Density-matrix bounds for HPNH⁺ as P–N–H1 bends, (7e, 7o)

The model geometry is planar Cs, with these bond lengths in Å: P–N 1.53; N–H1 1.03; P–H2 1.46. Angles: H1–N–P 152°, H2–P–N 100°. Dihedral: H1–N–P–H2 180°. From there the angle P–N–H1 is set to θ = 90°, 105°, 120°, 135°, 150°, 165° and 180°, the two arms turning rigidly in the molecular plane. At each point H is the Coulomb Hamiltonian of 7 electrons in the 7 natural orbitals of a ²A′ CASSCF/cc-pVDZ solution, with 8 inner orbitals (7 a′, 1 a″) kept full. This finite model is defined by its integrals in double precision, and its lower bounds say nothing about the continuum.

Orbitals at 150° (Cs labels; main atomic weights):
1 (a′): σ(P–N, N–H1); N 2s 66%, P 3p 20%
2 (a′): σ(P–N, N–H1); N 2p 64%, H1 1s 22%
3 (a″): π(P–N); N 2p 70%, P 3p 28%
4 (a′): on N; N 2p 83%
5 (a″): π*(P–N); P 3p 60%, N 2p 27%, non-valence 13%
6 (a′): σ*(N–H1); H1 1s 49%, N 2s 24%
7 (a′): σ*(P–N, N–H1); P 3p 36%, N 2p 27%, H1 1s 14%

E(θ) is H's lowest doublet eigenvalue, in millihartree (mEh) from −395.991 hartree. The correlation energy will mean its depth below Φ, the high-spin determinant of these orbitals with most weight in that state. How do the lower bounds hold up along this path, and what do they prove about its shape?

Energy bounds are rounded outwards (lower ones down, upper ones up). The gaps and percentages that follow come from the printed numbers.

⟨H⟩ is linear in the one- and two-electron density matrices (the moments), so its minimum under conditions that every state obeys is a lower bound, here certified in interval arithmetic. The minimizing moments are called the optimum. With annihilators a, occupations n = a†a and their total N, ⟨B†B⟩ ≥ 0 for any linear combination B of monomials aa (D), a†a† (Q) or a†a (G). For aaa (T1) or a†aa (T2), the three-electron terms cancel in ⟨B†B + BB†⟩ ≥ 0. With S_z = S = 1/2, the sum rules are ⟨X(N↑ − 4)⟩ = ⟨X(N↓ − 3)⟩ = ⟨XS₊⟩ = 0 for X = 1 or a†a.

Full CI gives the trial state Ψ (²A′), which is numerically exact, so the gaps below are the lower bounds' own slack.
θ | natural occupations | weight of Φ | correlation energy | E ≤
90° | 1.98 1.97 1.94 1.00 0.06 0.03 0.02 | 0.94 | 92.8 | −29.360
105° | 1.98 1.97 1.94 1.00 0.06 0.02 0.02 | 0.94 | 90.2 | −58.995
120° | 1.98 1.98 1.94 1.00 0.06 0.02 0.02 | 0.95 | 88.2 | −76.121
135° | 1.98 1.98 1.94 1.00 0.06 0.02 0.02 | 0.95 | 87.1 | −84.239
150° | 1.98 1.98 1.94 1.00 0.06 0.02 0.02 | 0.95 | 86.5 | −86.640
165° | 1.98 1.98 1.94 1.00 0.06 0.02 0.02 | 0.95 | 86.4 | −86.330
180° | 1.98 1.98 1.94 1.00 0.06 0.02 0.02 | 0.95 | 86.5 | −85.480

Lower bounds, with each gap as a share of the correlation energy:
θ | DQ | DQG | DQG+T1 | DQG+T1+T2
90° | −389 (388%) | −40.15 (12%) | −32.81 (3.7%) | −29.730 (0.40%)
105° | −391 (368%) | −69.50 (12%) | −62.10 (3.4%) | −59.327 (0.37%)
120° | −389 (355%) | −86.47 (12%) | −78.97 (3.2%) | −76.425 (0.34%)
135° | −383 (343%) | −94.41 (12%) | −86.88 (3.0%) | −84.522 (0.32%)
150° | −375 (333%) | −96.51 (11%) | −89.08 (2.8%) | −86.906 (0.31%)
165° | −366 (324%) | −95.70 (11%) | −88.56 (2.6%) | −86.583 (0.29%)
180° | −365 (323%) | −94.66 (11%) | −87.62 (2.5%) | −85.730 (0.29%)
mean seconds | 0.3 | 0.5 | 1.0 | 7.0

Next is the DQG optimum, uncertified. An eigenvalue is the least value of a condition's mean square over B with coefficients of norm 1 (– if above −10⁻⁵).
θ | DQG gap | largest difference from Ψ's occupations | T1 eigenvalue | T2 eigenvalue | gap closed by T1
90° | 10.79 | 0.017 | −0.0078 | −0.011 | 68%
105° | 10.505 | 0.013 | −0.0074 | −0.010 | 70%
120° | 10.349 | 0.011 | −0.0071 | −0.010 | 72%
135° | 10.171 | 0.011 | −0.0064 | −0.0097 | 74%
150° | 9.87 | 0.0099 | −0.0057 | −0.0091 | 75%
165° | 9.37 | 0.0092 | −0.0049 | −0.0084 | 76%
180° | 9.18 | 0.0088 | −0.0048 | −0.0082 | 77%

At 90°, where the DQG gap is largest in mEh, Ψ has the leading weights |2221000⟩ 0.943, |2201200⟩ 0.020, |2111110⟩ 0.0075 (digits are occupations of that point's natural orbitals, in order). The DQG optimum violates T1, for example on orbitals 1 [σ(P–N, N–H1)], 4 [mixed] and 6 [σ*(P–N, N–H1)]. Take B₁ = a₆↓a₄↓a₄↑ and B₂ = a₆↓a₄↓a₁↑ (braces are anticommutators).
rounded mean of | Ψ | DQG
{B₁†, B₁} = n₄↑n₄↓n₆↓ + (1−n₄↑)(1−n₄↓)(1−n₆↓) = 1 − n₄↑ − n₄↓ − n₆↓ + n₄↑n₄↓ + n₄↑n₆↓ + n₄↓n₆↓ | 0.002 | 0.001
{B₂†, B₂} = n₁↑n₄↓n₆↓ + (1−n₁↑)(1−n₄↓)(1−n₆↓) | 0.005 | 0.001
{B₁†, B₂} = [n₄↓n₆↓ − (1−n₄↓)(1−n₆↓)]a†₄↑a₁↑ = −(1 − n₄↓ − n₆↓)a†₄↑a₁↑ | 0.002 | 0.005
In the last column the cross term's size exceeds the Cauchy–Schwarz limit √(0.001×0.001) = 0.001. For B = B₁ − B₂, ⟨B†B + BB†⟩ = 0.001 + 0.001 − 2×0.005 = −0.008, against 0.003 in Ψ. Alone, this 2×2 block gives E ≥ −40.03, closing 1.1% of the gap.

That optimum also violates T2, for example on orbitals 3 [π(P–N)], 5 [π*(P–N)] and 6 [σ*(P–N, N–H1)]. For B = a†₆↓a₅↓a₃↓, {B†, B} = n₃↓n₅↓(1−n₆↓) + (1−n₃↓)(1−n₅↓)n₆↓ = n₆↓ + n₃↓n₅↓ − n₃↓n₆↓ − n₅↓n₆↓ has the mean 0.0019 in Ψ, but −0.0016 in that optimum. Alone, this inequality gives E ≥ −40.12, closing 0.3% of the gap.

At 150°, Ψ has the leading weights |2221000⟩ 0.946, |2201200⟩ 0.020, |2111101⟩ 0.0063. The DQG optimum violates T1, for example on orbitals 2 [σ(P–N, N–H1)], 6 [σ*(N–H1)] and 7 [σ*(P–N, N–H1)]. For B = a₇↓a₆↓a₂↓, {B†, B} = n₂↓n₆↓n₇↓ + (1−n₂↓)(1−n₆↓)(1−n₇↓) = 1 − n₂↓ − n₆↓ − n₇↓ + n₂↓n₆↓ + n₂↓n₇↓ + n₆↓n₇↓ has the mean 0.001 in Ψ, but −0.002 in that optimum. Alone, this inequality gives E ≥ −96.40, closing 1.1% of the gap.

That optimum also violates T2, for example on orbitals 2 [σ(P–N, N–H1)], 6 [σ*(N–H1)] and 7 [σ*(P–N, N–H1)]. Take B₁ = a†₂↓a₇↑a₆↓ and B₂ = a†₆↑a₇↑a₂↑.
rounded mean of | Ψ | DQG
{B₁†, B₁} = (1−n₂↓)n₆↓n₇↑ + n₂↓(1−n₆↓)(1−n₇↑) = n₂↓ − n₂↓n₆↓ − n₂↓n₇↑ + n₆↓n₇↑ | 0.9779 | 0.9816
{B₂†, B₂} = n₂↑(1−n₆↑)n₇↑ + (1−n₂↑)n₆↑(1−n₇↑) | 0.0069 | 0.0034
{B₁†, B₂} = [n₇↑ + (1−n₇↑)]a†₆↑a†₆↓a₂↓a₂↑ = a†₆↑a†₆↓a₂↓a₂↑ | −0.0518 | −0.0730
In the last column the cross term's size exceeds the Cauchy–Schwarz limit √(0.9816×0.0034) = 0.0578. For B = B₁ + 10B₂, ⟨B†B + BB†⟩ = 0.9816 + 100×0.0034 − 20×0.0730 = −0.1384, against 0.6319 in Ψ. Alone, this 2×2 block gives E ≥ −96.44, closing 0.7% of the gap.

At 180°, Ψ has the leading weights |2221000⟩ 0.945, |2201200⟩ 0.020, |2111101⟩ 0.0060. The DQG optimum violates T1, for example on orbitals 2 [σ(P–N, N–H1)] and 6, 7 [σ*(P–N, N–H1)]. For B = a₇↓a₆↓a₂↓, {B†, B} = n₂↓n₆↓n₇↓ + (1−n₂↓)(1−n₆↓)(1−n₇↓) = 1 − n₂↓ − n₆↓ − n₇↓ + n₂↓n₆↓ + n₂↓n₇↓ + n₆↓n₇↓ has the mean 0.001 in Ψ, but −0.002 in that optimum. Alone, this inequality, the better of two tried, gives E ≥ −94.51, closing 1.6% of the gap.

One point's lower bound and another's upper bound enclose E(180°) − E(150°), which the trial energies put at 1.16.
conditions | at least | at most | width over that
DQG | −94.66 − (−86.640) = −8.02 | −85.480 − (−96.51) = 11.03 | 1642%
DQG+T1 | −87.62 − (−86.640) = −0.98 | −85.480 − (−89.08) = 3.6 | 395%
DQG+T1+T2 | −85.730 − (−86.640) = 0.91 | −85.480 − (−86.906) = 1.426 | 44%
DQG+T1+T2 proves that 150° is the lowest of these points in this orbital space, whereas DQG+T1 cannot rule out 135°, 165° or 180°.